Two-electron density-matrix bounds for sextet ReS at 3.7 Å, (11e, 9o)

The bond is stretched from 2.15 to 3.7 Å. H is the Coulomb Hamiltonian of 11 electrons in the 9 natural orbitals of a ⁶B₁ CASSCF/def2-SVP (core potential on Re) solution, with 10 inner orbitals (6 a₁, 2 b₁, 2 b₂) kept full. This finite model is defined by its integrals in double precision, and its lower bounds say nothing about the continuum.

Orbitals (C2v labels; main atomic weights):
1 (b₂): S 3pπ
2 (a₁): σ; S 3p 78%, Re 6s 17%
3 (b₁): π; Re 5d 51%, S 3p 49%
4 (a₁): σ*; Re 6s 79%, S 3p 13%
5 (b₂): Re 5dπ
6 (a₁), 7 (a₂): Re 5dδ
8 (a₁): Re 5dσ
9 (b₁): π*; S 3p 51%, Re 5d 49%

The determinant Φ with occupations |222111110⟩ and unpaired spins up lies at −474.6508 hartree. E is H's lowest sextet eigenvalue, in millihartree (mEh) from there, and −E will be called the correlation energy. How closely does each positivity condition bound E, and what does it forbid?

Energy bounds are rounded outwards (lower ones down, upper ones up). The gaps and percentages that follow come from the printed numbers, and are rounded down where marked ≥.

⟨H⟩ is linear in the one- and two-electron density matrices (the moments), so its minimum under conditions that every state obeys is a lower bound, here certified in interval arithmetic. The minimizing moments are called the optimum. With annihilators a, occupations n = a†a and their total N, ⟨B†B⟩ ≥ 0 for any linear combination B of monomials aa (D), a†a† (Q) or a†a (G). For aaa (T1) or a†aa (T2), the three-electron terms cancel in ⟨B†B + BB†⟩ ≥ 0. With S_z = S = 5/2, the sum rules are ⟨X(N↑ − 8)⟩ = ⟨X(N↓ − 3)⟩ = ⟨XS₊⟩ = 0 for X = 1 or a†a. They fix 28 ↑↑, 24 ↑↓ and 3 ↓↓ electron pairs, and 0, 6 and 15 hole pairs. The 1,279 distinct moments fill blocks of these sizes.
operators | A₁ | A₂ | B₁ | B₂
D, Q, ΔS_z = 0 | 25 | 16 | 20 | 20
D, Q, ΔS_z = ±1 | 8 | 8 | 10 | 10
G, ΔS_z = 0 | 50 | 32 | 40 | 40
G, ΔS_z = ±1 | 25 | 16 | 20 | 20
T1, ΔS_z = ±1/2 | 80 | 80 | 82 | 82
T1, ΔS_z = ±3/2 | 16 | 24 | 22 | 22
T2, ΔS_z = ±1/2 | 276 | 249 | 264 | 264
T2, ΔS_z = ±3/2 | 80 | 80 | 82 | 82

H couples Φ by V = 82 mEh to a function with occupations |221111111⟩ that lies Δ = 105 above it, so those two alone reach about Δ/2 − √(V² + Δ²/4) = −45. Full CI (180 ⁶B₁ functions) gives a state Ψ with the leading weights |221111111⟩ 0.397, |222111110⟩ 0.321, |220111112⟩ 0.270, |211211111⟩ 0.010, |221211101⟩ 0.0015, |211111121⟩ 0.00033 and occupations 2.000, 1.989, 1.051, 1.012, 1.000, 1.000, 1.000, 0.999, 0.949. With such a weight, Φ may lie well above the Hartree–Fock determinant, which would make relative gaps look smaller. Ψ proves E ≤ −215.5349 and is numerically exact, so a lower bound's gap to that is its own slack. Among cheaper upper bounds, CISD (69 functions) gives −215.469 and CISDT (153 functions) gives −215.5171, with excitations counted by orbital occupations.

In the ladder, Pauli caps each spin orbital at one electron. An eigenvalue is the least value of a condition's mean square over B with coefficients of norm 1, and the last column has those below −10⁻⁵ of the next two conditions, at each optimum.
conditions | E ≥ | gap | gap over −E | seconds | eigenvalues
D | −7268 | 7052.4651 | 3272% | 1.0 | Q −4.5, G −29
D+Pauli | −5326 | 5110.4651 | 2371% | 0.9 | Q −1.0, G −7.5
DQ | −700 | 484.4651 | 225% | 1.1 | G −0.85, T1 −0.50
DG | −256.7 | 41.1651 | 19% | 1.3 | Q −0.22, T1 −0.19
DQG | −220.79 | 5.2551 | 2.4% | 1.7 | T1 −0.028, T2 −0.021
DQG+T1 | −217.012 | 1.4771 | 0.69% | 3.3 | T2 −0.0094
DQG+T2 | −217.298 | 1.7631 | 0.82% | 20 | T1 −0.0097
DQG+T1+T2 | −215.5651 | 0.0302 | 0.014% | 26 | –

D alone lets orbital 6 [Re 5dδ] hold 5.46 electrons, and Pauli closes 28% of the D gap.

The D+Pauli optimum violates Q, for example on orbitals 1 [S 3pπ] and 4 [σ*]. For B = a†₁↑a†₄↑, B†B = (1−n₁↑)(1−n₄↑) = 1 − n₁↑ − n₄↑ + n₁↑n₄↑ has the rounded mean 0.000 in Ψ, but −0.998 in that optimum. In all, Q closes 91% of the D+Pauli gap. Imposing this inequality alone gives E ≥ −5258, or 1.5% of the gain from Q. All of Q on these 2 orbitals gives E ≥ −5157, or 3.7% of that gain.

The DQ optimum violates G, for example on orbitals 2 [σ] and 7 [Re 5dδ]. For B = a†₇↑a₂↓, B†B = n₂↓(1−n₇↑) = n₂↓ − n₂↓n₇↑ has the mean 0.029 in Ψ, but −0.215 in that optimum. In all, G closes 99% of the DQ gap. Imposing this inequality alone gains next to nothing. All of G on these 2 orbitals gains next to nothing.

The DG optimum violates Q, for example on orbitals 3 [π] and 9 [π*]. Take B₁ = a†₃↑a†₉↓ and B₂ = a†₃↓a†₉↑.
rounded mean of | Ψ | DG
B₁†B₁ = (1−n₃↑)(1−n₉↓) = 1 − n₃↑ − n₉↓ + n₃↑n₉↓ | 0.140 | 0.015
B₂†B₂ = (1−n₃↓)(1−n₉↑) = 1 − n₃↓ − n₉↑ + n₃↓n₉↑ | 0.140 | 0.010
B₁†B₂ = a₉↓a₃↑a†₃↓a†₉↑ = a†₃↓a†₉↑a₉↓a₃↑ | 0.140 | 0.077
In the last column the cross term's size exceeds the Cauchy–Schwarz limit √(0.015×0.010) = 0.012. For B = B₁ − B₂, ⟨B†B⟩ = 0.015 + 0.010 − 2×0.077 = −0.129, against 0.000 in Ψ. In all, Q closes 87% of the DG gap. Imposing this 2×2 block alone gives E ≥ −252.6, or 11% of the gain from Q. All of Q on these 2 orbitals gives E ≥ −247.8, or 25% of that gain.

The DQG optimum violates T1, for example on orbitals 4 [σ*] and 6 [Re 5dδ]. For B = a₆↓a₆↑a₄↓ (braces are anticommutators), {B†, B} = n₄↓n₆↑n₆↓ + (1−n₄↓)(1−n₆↑)(1−n₆↓) = 1 − n₄↓ − n₆↑ − n₆↓ + n₄↓n₆↑ + n₄↓n₆↓ + n₆↑n₆↓ has the rounded mean 0.000 in Ψ, but −0.012 in that optimum. In all, T1 closes 72% of the DQG gap. Imposing this inequality alone gives E ≥ −220.68, or 2.9% of the gain from T1. All of T1 on these 2 orbitals gives E ≥ −220.68, or 2.9% of that gain.

The DQG optimum violates T2, for example on orbitals 2 [σ] and 6 [Re 5dδ]. For B = a†₂↓a₆↓a₆↑, {B†, B} = (1−n₂↓)n₆↑n₆↓ + n₂↓(1−n₆↑)(1−n₆↓) = n₂↓ − n₂↓n₆↑ − n₂↓n₆↓ + n₆↑n₆↓ has the rounded mean 0.000 in Ψ, but −0.007 in that optimum. In all, T2 closes 66% of the DQG gap. Imposing this inequality alone gives E ≥ −220.75, or 1.1% of the gain from T2. All of T2 on these 2 orbitals gives E ≥ −220.75, or 1.1% of that gain.

The DQG+T1 optimum violates T2, for example on orbitals 2 [σ], 3 [π], 4 [σ*] and 9 [π*]. Take B₁ = a†₉↑a₄↓a₂↓ and B₂ = a†₃↑a₄↓a₂↓.
rounded mean of | Ψ | DQG+T1
{B₁†, B₁} = n₂↓n₄↓(1−n₉↑) + (1−n₂↓)(1−n₄↓)n₉↑ = n₉↑ + n₂↓n₄↓ − n₂↓n₉↑ − n₄↓n₉↑ | 0.0001 | 0.0017
{B₂†, B₂} = n₂↓(1−n₃↑)n₄↓ + (1−n₂↓)n₃↑(1−n₄↓) | 0.0000 | −0.0001
{B₁†, B₂} = −[n₂↓n₄↓ − (1−n₂↓)(1−n₄↓)]a†₃↑a₉↑ = (1 − n₂↓ − n₄↓)a†₃↑a₉↑ | 0.0000 | 0.0039
The last column's −0.0001 for B₂ is already impossible, and the cross term makes it worse. For B = B₁ − B₂, ⟨B†B + BB†⟩ = 0.0017 − 0.0001 − 2×0.0039 = −0.0062, against 0.0001 in Ψ. In all, T2 closes 98% of the DQG+T1 gap. Imposing this 2×2 block alone gives E ≥ −217.003, or 0.6% of the gain from T2. All of T2 on these 4 orbitals gives E ≥ −216.891, or 8.4% of that gain.

The optima's moments, here and above, are uncertified. In this selection, n with no arrow counts both spins, and S is an orbital's spin.
rounded mean of | Ψ | DQG+T1+T2 | DQG+T1 | DQG | DQ
n₁ | 2.000 | 2.000 | 1.998 | 1.998 | 1.498
n₂ | 1.989 | 1.979 | 1.908 | 1.752 | 1.446
n₃ | 1.051 | 1.055 | 1.091 | 1.130 | 1.061
n₄ | 1.012 | 1.014 | 1.032 | 1.142 | 1.761
n₅ | 1.000 | 1.001 | 1.007 | 1.004 | 1.083
n₆ | 1.000 | 1.001 | 1.007 | 1.006 | 1.055
n₇ | 1.000 | 1.001 | 1.007 | 1.006 | 1.004
n₈ | 0.999 | 0.999 | 1.003 | 0.997 | 1.075
n₉ | 0.949 | 0.950 | 0.948 | 0.966 | 1.017
a†₉↑a†₉↓a₃↓a₃↑ | −0.294 | −0.291 | −0.270 | −0.254 | −0.256
S₆·S₇ | 0.250 | 0.249 | 0.245 | 0.247 | 0.188
S₅·S₆ | 0.250 | 0.249 | 0.245 | 0.247 | 0.198

So −215.5651 ≤ E ≤ −215.5349. CISD provably holds at least 215.469/220.79 ≥ 97.5% of the correlation energy by DQG, and 215.469/215.5651 ≥ 99.9% by DQG+T1+T2.